Bounds from the relative motion of a pair: 6 electrons (4 up, 2 down) in a 2D trap at coupling 5

In the 2D continuum and in oscillator units, 6 electrons (4 up, 2 down) have H = Σ (pᵢ² + rᵢ²)/2 + Σ 5/rᵢⱼ, with 15 pairs. Bound the lowest energy E.

Final and intermediate bounds are rounded outwards (lower ones down, upper ones up), with their coefficients rounded in the safe direction. Gaps come from the printed bounds.

1. Hall and Post's identity. Σ pᵢ² = ((Σ pᵢ)² + Σ (pᵢ − pⱼ)²)/6, and the same holds for positions. So H is the centre of mass, at 1, plus 1/3 of a sum over pairs of h = −∇² + r²/4 + 15/r. Total spin at least 1 makes at least 3·6·4/8 + 1 = 10 of the 15 pairs triplets on average, and those are odd in r. Odd levels lie higher, so that least number is the worst case.

2. The pair. If φu > 0 and Q = r(h − ε)(φu)/φ ≥ 0, then h ≥ ε at that angular momentum, by Barta's inequality. The polynomial u is the series solution of Q = 0, cut off and rounded down.
Even pairs are lowest at ℓ = 0.
ε = 7.5, φ = exp(−0.075r²): Q = −ru″ − (1 − 0.3r²)u′ + (15 − 7.2r + 0.2275r³)u.
Then u = 1 + 15r gives Q ≥ 217.8r − 103.5r² + 0.2275r³ + 3.412r⁴ ≥ r(r − 3.16)²(21.79 + 3.412r), term by term.
ε = 7.7, φ = exp(−0.13r²): Q = −ru″ − (1 − 0.52r²)u′ + (15 − 7.18r + 0.1824r³)u.
Then u = 1 + 15r + 54.4r² gives Q ≥ 0.22r + 716.1r² − 333.9r³ + 2.736r⁴ + 9.922r⁵ ≥ r²(r − 3.259)²(67.407 + 9.922r), term by term.
ε = 7.97, φ = exp(−0.2r²): Q = −ru″ − (1 − 0.8r²)u′ + (15 − 7.17r + 0.09r³)u.
Then u = 1 + 15r + 54.4r² + 80.0r³ + 56.0r⁴ gives Q ≥ 0.23r + 0.45r² + 1.082r³ + 459.7r⁴ − 217.5r⁵ + 7.2r⁶ + 5.04r⁷ ≥ r⁴(r − 3.35)²(40.96 + 5.04r), term by term.
Odd pairs are lowest at ℓ = 1.
ε = 7.8, φ = r·exp(−0.13r²): Q = −ru″ − (3 − 0.52r²)u′ + (15 − 6.76r + 0.1824r³)u.
Then u = 1 + 5r gives Q ≥ 68.24r − 31.2r² + 0.1824r³ + 0.912r⁴ ≥ r(r − 3.311)²(6.2216 + 0.912r), term by term.
ε = 8.04, φ = r·exp(−0.19r²): Q = −ru″ − (3 − 0.76r²)u′ + (15 − 6.52r + 0.1056r³)u.
Then u = 1 + 5r + 8.5r² + 6.5r³ gives Q ≥ 0.48r + 1.2r² + 55.1r³ − 27.1r⁴ + 0.897r⁵ + 0.686r⁶ ≥ r³(r − 3.22)²(5.314 + 0.686r), term by term.
ε = 8.15, φ = r·exp(−0.22r²): Q = −ru″ − (3 − 0.88r²)u′ + (15 − 6.39r + 0.0564r³)u.
Then u = 1 + 5r + 8.57r² + 6.73r³ + 2.55r⁴ gives Q ≥ 0.05r + 0.05r² + 0.1273r³ + 13.29r⁴ − 6.836r⁵ + 0.3795r⁶ + 0.1438r⁷ ≥ r⁴(r − 3.198)²(1.2992 + 0.1438r), term by term.
The first polynomials give E ≥ 1 + (5/3)·7.5 + (10/3)·7.8 = 39.5, and the last E ≥ 1 + (5/3)·7.97 + (10/3)·8.15 = 41.45.

3. A tangent instead. 1/r is convex in r², so 1/r ≥ 3/(2d) − r²/(2d³) for any d > 0, which leaves a solvable oscillator. The sum of rᵢⱼ² is the particle number times the sum of squared distances from the centre of mass, so only the relative modes soften, to a frequency Ω. Here Ω² = 1 − 30/d³ and the constant is 112.5/d. Filling shells, the relative modes give at least 10Ω. At and near the optimized d:
d = 3.3: Ω = √(1 − 30/3.3³) ≥ 0.4064 and E ≥ 1 + 10·0.4064 + 112.5/3.3 ≥ 39.15
d = 4.1: Ω = √(1 − 30/4.1³) ≥ 0.7514 and E ≥ 1 + 10·0.7514 + 112.5/4.1 ≥ 35.95

4. A trial state. Fill the unit oscillator's orbitals, labelled by right and left circular quanta: (0,0) (1,0) (0,1) (2,0) for spin up; (0,0) (1,0) for spin down. The pair distribution follows from the form factors ⟨a|e^(ik·r)|b⟩, quoted without e^(−x/2), where x = k²/2. Each mode contributes the Laguerre polynomial Lₙ(y) on the diagonal, and the squared modulus (m!/n!)y^(n−m)[Lₘ^(n−m)(y)]² between m < n quanta, with y = x/2. The squared form factors between different orbitals are x/2 for (0,0)(1,0), (0,0)(0,1); x²/8 for (0,0)(2,0); x²/4 for (1,0)(0,1); x − x²/2 + x³/16 for (1,0)(2,0); x³/16 for (0,1)(2,0).
The diagonal form factors sum to 6 − 5x/2 + x²/8, whose square is 36 − 30x + 31x²/4 − 5x³/8 + x⁴/64.
Exchange removes the sum of all squared moduli, 4 + 3x²/2 + x⁴/64 (spin up) and 2 + x²/4 (spin down).
Halving the rest, Σ⟨e^(ik·rᵢⱼ)⟩ = (15 − 15x + 3x² − 5x³/16)e^(−x). By Fourier transformation, xʲe^(−x) adds to ⟨rˢ⟩ the Gaussian's value times (−s/2)(1 − s/2)…(j − 1 − s/2).
In Σ⟨1/rᵢⱼ⟩ the powers of x count as 1, 1/2, 3/4, 15/8 times √(π/2), which gives (15 − 15/2 + 9/4 − 75/128)·√(π/2) ≤ 11.486.
No particle can lose a quantum, so the centre of mass is in its ground state, and the relative motion has the oscillator energy 5 + 5 = 10, half of it kinetic.

5. The upper bound. Stretching only the relative coordinates by t gives ⟨H⟩ ≤ 1 + 5/t² + 5t² + 57.43/t. At t = 1.85, E ≤ 50.62.

Result: 41.45 ≤ E ≤ 50.62. Relative to the trial energy's rise above the free level, 50.62 − 11 = 39.62, the gaps are 28.1% (first polynomial), 23.1% (last polynomial) and 29.0% (tangent). The pair's numerical solution, which guided each ε, would raise 41.45 to 41.87 (uncertified).

Second case. 6 electrons (4 up, 2 down) have H = Σ (pᵢ² + rᵢ²)/2 + Σ 8/rᵢⱼ, with 15 pairs.

1. Hall and Post's identity. Σ pᵢ² = ((Σ pᵢ)² + Σ (pᵢ − pⱼ)²)/6, and the same holds for positions. So H is the centre of mass, at 1, plus 1/3 of a sum over pairs of h = −∇² + r²/4 + 24/r. Total spin at least 1 makes at least 3·6·4/8 + 1 = 10 of the 15 pairs triplets on average, and those are odd in r.

2. The pair.
Even pairs are lowest at ℓ = 0.
ε = 10.0, φ = exp(−0.05r²): Q = −ru″ − (1 − 0.2r²)u′ + (24 − 9.8r + 0.24r³)u.
Then u = 1 + 24r gives Q ≥ 566r − 231r² + 0.24r³ + 5.76r⁴ ≥ r(r − 3.65)²(42.28 + 5.76r), term by term.
ε = 10.3, φ = exp(−0.11r²): Q = −ru″ − (1 − 0.44r²)u′ + (24 − 9.86r + 0.2016r³)u.
Then u = 1 + 24r + 140r² + 340r³ gives Q ≥ 6.14r + 73.9r² + 6900r³ − 2900r⁴ + 28.2r⁵ + 68.5r⁶ ≥ r³(r − 3.622)²(524.41 + 68.5r), term by term.
ε = 10.66, φ = exp(−0.205r²): Q = −ru″ − (1 − 0.82r²)u′ + (24 − 9.84r + 0.0819r³)u.
Then u = 1 + 24r + 141r² + 351r³ + 454r⁴ + 332r⁵ + 138r⁶ gives Q ≥ 2.16r + 8.52r² + 3.881r³ + 7.585r⁴ + 33.30r⁵ + 1435r⁶ − 641.8r⁷ + 27.19r⁸ + 11.30r⁹ ≥ r⁶(r − 3.623)²(109.06 + 11.30r), term by term.
Odd pairs are lowest at ℓ = 1.
ε = 10.2, φ = r·exp(−0.065r²): Q = −ru″ − (3 − 0.26r²)u′ + (24 − 9.68r + 0.2331r³)u.
Then u = 1 + 8r gives Q ≥ 182r − 75.4r² + 0.233r³ + 1.86r⁴ ≥ r(r − 3.635)²(13.755 + 1.86r), term by term.
ε = 10.4, φ = r·exp(−0.125r²): Q = −ru″ − (3 − 0.5r²)u′ + (24 − 9.4r + 0.1875r³)u.
Then u = 1 + 8r + 22r² gives Q ≥ 6.6r + 456r² − 185r³ + 1.5r⁴ + 4.12r⁵ ≥ r²(r − 3.75)²(32.4 + 4.12r), term by term.
ε = 10.66, φ = r·exp(−0.19r²): Q = −ru″ − (3 − 0.76r²)u′ + (24 − 9.14r + 0.1056r³)u.
Then u = 1 + 8r + 22r² + 30r³ + 23r⁴ gives Q ≥ 6.86r + 10.9r² + 0.465r³ + 347r⁴ − 138r⁵ + 3.16r⁶ + 2.42r⁷ ≥ r⁴(r − 3.947)²(22.263 + 2.42r), term by term.
The first polynomials give E ≥ 1 + (5/3)·10.0 + (10/3)·10.2 = 155/3 ≥ 51.66, and the last E ≥ 1 + (5/3)·10.66 + (10/3)·10.66 = 54.3.

3. A tangent instead. Here Ω² = 1 − 48/d³ and the constant is 180/d. Filling shells, the relative modes give at least 10Ω. At and near the optimized d:
d = 3.74: Ω = √(1 − 48/3.74³) ≥ 0.2871 and E ≥ 1 + 10·0.2871 + 180/3.74 ≥ 51.99
d = 4.7: Ω = √(1 − 48/4.7³) ≥ 0.7332 and E ≥ 1 + 10·0.7332 + 180/4.7 ≥ 46.62

4. A trial state. As in the last case.

5. The upper bound. Stretching only the relative coordinates by t gives ⟨H⟩ ≤ 1 + 5/t² + 5t² + 91.888/t. At t = 2.13, E ≤ 67.93.

Result: 54.3 ≤ E ≤ 67.93. Relative to the trial energy's rise above the free level, 67.93 − 11 = 56.93, the gaps are 28.6% (first polynomial), 23.9% (last polynomial) and 28.0% (tangent). The pair's numerical solution would raise 54.3 to 55.10 (uncertified).